Landau levels with both Rashba and Dresselhaus coupling

An electron in the continuum plane has H = ½π² + 0.4(σ_xπ_y − σ_yπ_x) + 0.1(σ_xπ_x − σ_yπ_y) − 0.125σ_z, with π = p + 0.25(−y, x) for a field B = 0.5, Pauli matrices σ and ħ = m = e = 1. With n the Landau index, the parity (−1)ⁿσ_z is conserved. Enclose E, the third Landau level of parity +1.

Bounds, including intermediate ones, are rounded outwards (lower ones down, upper ones up). Relative gaps and percentages come from the printed numbers.

The state (n, σ_z) has energy ½(n + ½) − 0.125σ_z. The Rashba term joins (n, ↑) to (n + 1, ↓), with the squared element 2·0.5·0.4²(n + 1) = 0.16(n + 1). The Dresselhaus term joins (n, ↓) to (n + 1, ↑), with 0.01(n + 1). The sector is a chain with energies aᵢ and bonds bᵢ from i to i + 1:
i | n, spin | aᵢ | bᵢ²
0 | 0, ↑ | 0.125 | 0.16
1 | 1, ↓ | 0.875 | 0.02
2 | 2, ↑ | 1.125 | 0.48
3 | 3, ↓ | 1.875 | 0.04
4 | 4, ↑ | 2.125 | 0.8
5 | 5, ↓ | 2.875 | 0.06
6 | 6, ↑ | 3.125 | 1.12
7 | 7, ↓ | 3.875 | 0.08
8 | 8, ↑ | 4.125 | 1.44
9 | 9, ↓ | 4.875 | 0.1

Cutting the chain gives upper bounds. For lower bounds, Cauchy–Schwarz trades each bond b of the tail for shifts −w and −b²/w of its two sites. If the tail then stays above ε, there are at most as many levels below ε as negative pivots dᵢ = aᵢ − ε − bᵢ²/dᵢ₊₁.

Keep 4 sites, with w alternating between 0.071 and 0.47 from b₃ on. Site 4 becomes 2.125 − 0.47 − 0.04/0.071 ≥ 1.0916, and site 5 becomes 2.875 − 0.071 − 0.8/0.47 ≥ 1.1018. Every two sites these rise by 0.72 and 0.32. At ε = 1.0760:
  d₃ = 0.799 − 0.071 ≈ 0.728
  d₂ = 0.049 − 0.48/0.728 ≈ −0.610341
  d₁ = −0.201 + 0.02/0.610341 ≈ −0.1682314
  d₀ = −0.951 + 0.16/0.1682314 ≈ 0.000071
With two negative pivots, E ≥ 1.0760. The plain cut at ε = 1.0788 has
  d₃ = 0.7962
  d₂ = 0.0462 − 0.48/0.7962 ≈ −0.556664
  d₁ = −0.2038 + 0.02/0.556664 ≈ −0.167872
  d₀ = −0.9538 + 0.16/0.167872 ≈ −0.00069
With three negative pivots, E ≤ 1.0788.

Keep 8 sites, with w alternating between 0.031 and 0.39 from b₇ on. Site 8 becomes 4.125 − 0.39 − 0.08/0.031 ≥ 1.15435483, and site 9 becomes 4.875 − 0.031 − 1.44/0.39 ≥ 1.15169230. Every two sites these rise by 0.35 and 0.18. At ε = 1.07615282:
  d₇ = 2.79884718 − 0.031 ≈ 2.76784718
  d₆ = 2.04884718 − 1.12/2.76784718 ≈ 1.644200562
  d₅ = 1.79884718 − 0.06/1.644200562 ≈ 1.762355282
  d₄ = 1.04884718 − 0.8/1.762355282 ≈ 0.594909198
  d₃ = 0.79884718 − 0.04/0.594909198 ≈ 0.731610028
  d₂ = 0.04884718 − 0.48/0.731610028 ≈ −0.607240054
  d₁ = −0.20115282 + 0.02/0.607240054 ≈ −0.1682169162
  d₀ = −0.95115282 + 0.16/0.1682169162 ≈ 0.000000034
With two negative pivots, E ≥ 1.07615282. The plain cut at ε = 1.07615294 has
  d₇ = 2.79884706
  d₆ = 2.04884706 − 1.12/2.798847 ≈ 1.648682
  d₅ = 1.79884706 − 0.06/1.648682 ≈ 1.7624544
  d₄ = 1.04884706 − 0.8/1.7624544 ≈ 0.5949346
  d₃ = 0.79884706 − 0.04/0.5949346 ≈ 0.73161278
  d₂ = 0.04884706 − 0.48/0.73161278 ≈ −0.60723771
  d₁ = −0.20115294 + 0.02/0.60723771 ≈ −0.168216909
  d₀ = −0.95115294 + 0.16/0.168216909 ≈ −0.000000045
With three negative pivots, E ≤ 1.07615294.

In exact arithmetic, with gaps relative to the cyclotron energy 0.5:
sites | first w | lower | upper | relative gap | seconds
3 | 0.72 | 1.07 | 1.23 | 0.32 | 0.03
4 | 0.071 | 1.0760 | 1.0788 | 0.0056 | 0.03
5 | 0.46 | 1.0761 | 1.0773 | 0.0024 | 0.04
6 | 0.037 | 1.076152 | 1.076192 | 8.0e-5 | 0.04
8 | 0.031 | 1.07615282 | 1.07615294 | 2.4e-7 | 0.03
10 | 0.028 | 1.07615282829 | 1.07615282841 | 2.4e-10 | 0.03

The eigenstate's weights on sites 0 to 7 are about 0.1374, 0.7772, 0.0421, 0.0378, 0.0043, 0.0011, 2.4e-5 and 3.6e-6 (uncertified). They give ⟨σ_z⟩ ≈ −0.632. Second-order perturbation theory from site 2 gives 1.125 + 0.02/0.25 − 0.48/0.75 ≈ 0.565, which is below the best lower bound by 102% of 0.5.

The first three levels of each parity:
parity | level | lower | upper
+1 | 1 | −0.05177 | −0.05176
+1 | 2 | 0.67268 | 0.67269
+1 | 3 | 1.07615 | 1.07616
−1 | 1 | 0.25170 | 0.25171
−1 | 2 | 0.43573 | 0.43574
−1 | 3 | 1.08250 | 1.08251
The ground level has parity +1, and the first gap lies between 0.30346 and 0.30348, against 0.25 without spin–orbit coupling.